Electron capture from hydrogen (n = 2) into Al¹²⁺ (n = 15)

An electron in ℝ³ has H = −½Δ − 13/r_A − 1/r_B in atomic units, with A and B fixed R apart. In ξ = (r_A+r_B)/R and η = (r_B−r_A)/R, the level 15rσ of AlH¹³⁺ has axial angular momentum m = 0, one node in ξ and 13 nodes in η, and 16tσ has one more in η (the names are those of the united atom). How close do their energies E come for 35 ≤ R ≤ 50?

Bounds are rounded outwards (lower ones down, upper ones up). Percentages and the tables' bounds on the gap come from the printed numbers.

A's n = 15 parabolic state with n₁ = 1, n₂ = 13 has E ≈ −0.3756 − 1/R − 270/(13R²) − 426.0/R³, and B's n = 2 state with n₂ = 0 has E ≈ −1/8 − 13/R + 39/R² − 78/R³. To order 1/R these uncertified curves meet at 12/(451/1800) = 47.9, and with all their terms at 41.3. Their combinations have 13 + 0 = 13 or 14 nodes in η.

With E = −2p²/R², 2r_Ar_B(H−E) is the sum of X = −∂(ξ²−1)∂ + p²(ξ²−1) − 14Rξ on ξ > 1 and Y = −∂(1−η²)∂ + p²(1−η²) − 12Rη on |η| < 1. Both levels use X's second eigenvalue α, with Y's 14th or 15th β. Those never coincide, so 15rσ and 16tσ can't cross. As α + β grows with p and vanishes at a level, the level is above a trial energy exactly when α + β > 0 there. On Laguerre and Legendre series, X and Y are diagonal plus a sum of squares. Dropping the squares beyond a cut gives exact floors under α and β, and zeroing the coefficients beyond it gives ceilings.
At R = 40.9 and p = 18.85, 15rσ has α ≤ −509 and β ≤ 508, so α + β ≤ −1, and 16tσ has α ≥ −509.1 and β ≥ 509.9, so α + β ≥ 0.8. In Y, 355.3(1−η²) − 490.8η crests at η = −0.69 with the value 524.8, 16.8 above 15rσ's β ≈ 508.0, so the electron has to tunnel from B to A.

At 40.9, cuts at N Laguerre and L Legendre terms give:
N | L | 15rσ | 16tσ | apart by at least | time
3 | 23 | [−1.18, −0.38] | [−0.93, −0.35] | overlap | 10 ms
3 | 26 | [−0.840, −0.416] | [−0.705, −0.383] | overlap | 20 ms
4 | 29 | [−0.542, −0.423] | [−0.487, −0.408] | overlap | 20 ms
5 | 32 | [−0.4333, −0.4253] | [−0.4254, −0.4206] | overlap | 30 ms
5 | 35 | [−0.4277, −0.4264] | [−0.4242, −0.4228] | 0.0022 | 30 ms
6 | 38 | [−0.42666, −0.42662] | [−0.42297, −0.42293] | 0.00365 | 20 ms

From 35 to 50 the two trade places. The last column has each one's probability (uncertified) of being on B's side of the crest in Y's potential.
R | 15rσ | 16tσ | gap ≤ | on B
35 | [−0.473, −0.472] | [−0.443, −0.442] | 0.031 | 0.87, 0.13
39 | [−0.4393, −0.4392] | [−0.4295, −0.4294] | 0.0099 | 0.86, 0.13
40.5 | [−0.4288, −0.4287] | [−0.4247, −0.4246] | 0.0042 | 0.59, 0.40
40.9 | [−0.426631, −0.426630] | [−0.422942, −0.422941] | 0.00369 | 0.37, 0.62
41.5 | [−0.4243, −0.4242] | [−0.4197, −0.4196] | 0.0047 | 0.12, 0.87
42 | [−0.4229, −0.4228] | [−0.4166, −0.4165] | 0.0064 | 0.04, 0.94
50 | [−0.410, −0.409] | [−0.372, −0.371] | 0.039 | <0.01, 0.98

A table says nothing between its rows, but the product RE falls as R grows, by the virial theorem. So on a stretch [x, y] the gap is at least (y × 16tσ's floor at y − x × 15rσ's ceiling at x)/y. For instance,
on [46, 50], (46×0.415 − 50×0.372)/50 ≥ 0.00980;
on [43.8, 46], (43.8×0.418 − 46×0.393)/46 ≥ 0.00500;
on [42.6, 43.8], (42.6×0.421 − 43.8×0.406)/43.8 ≥ 0.00346;
on [40.96, 41.2], (40.96×0.4263 − 41.2×0.4214)/41.2 ≥ 0.00241;
on [40.73, 40.96], (40.73×0.4274 − 40.96×0.4227)/40.96 ≥ 0.00230;
on [40.46, 40.73], (40.46×0.429 − 40.73×0.4238)/40.73 ≥ 0.00235;
on [35.8, 38.2], (35.8×0.465 − 38.2×0.432)/38.2 ≥ 0.00378;
on [35, 35.8], (35×0.472 − 35.8×0.44)/35.8 ≥ 0.0214.
14 stretches prove a gap of at least 0.00200, 29 stretches (0.8 s) prove 0.00340, and 60 stretches (1.9 s) prove 0.00363. So the least gap is in [0.00363, 0.00369], which fixes it to 1.7%; its top end is 3.0% of hydrogen's n = 2 binding energy.

The slopes of the two series differ by 12/R² − 120/R³ − 1044/R⁴ = 0.00505 at R = 40.9. With that, Landau–Zener theory (no bound) gives even odds of capture in one passage at the radial speed π(0.00369)²/(2 ln 2 × 0.00505) = 0.0061.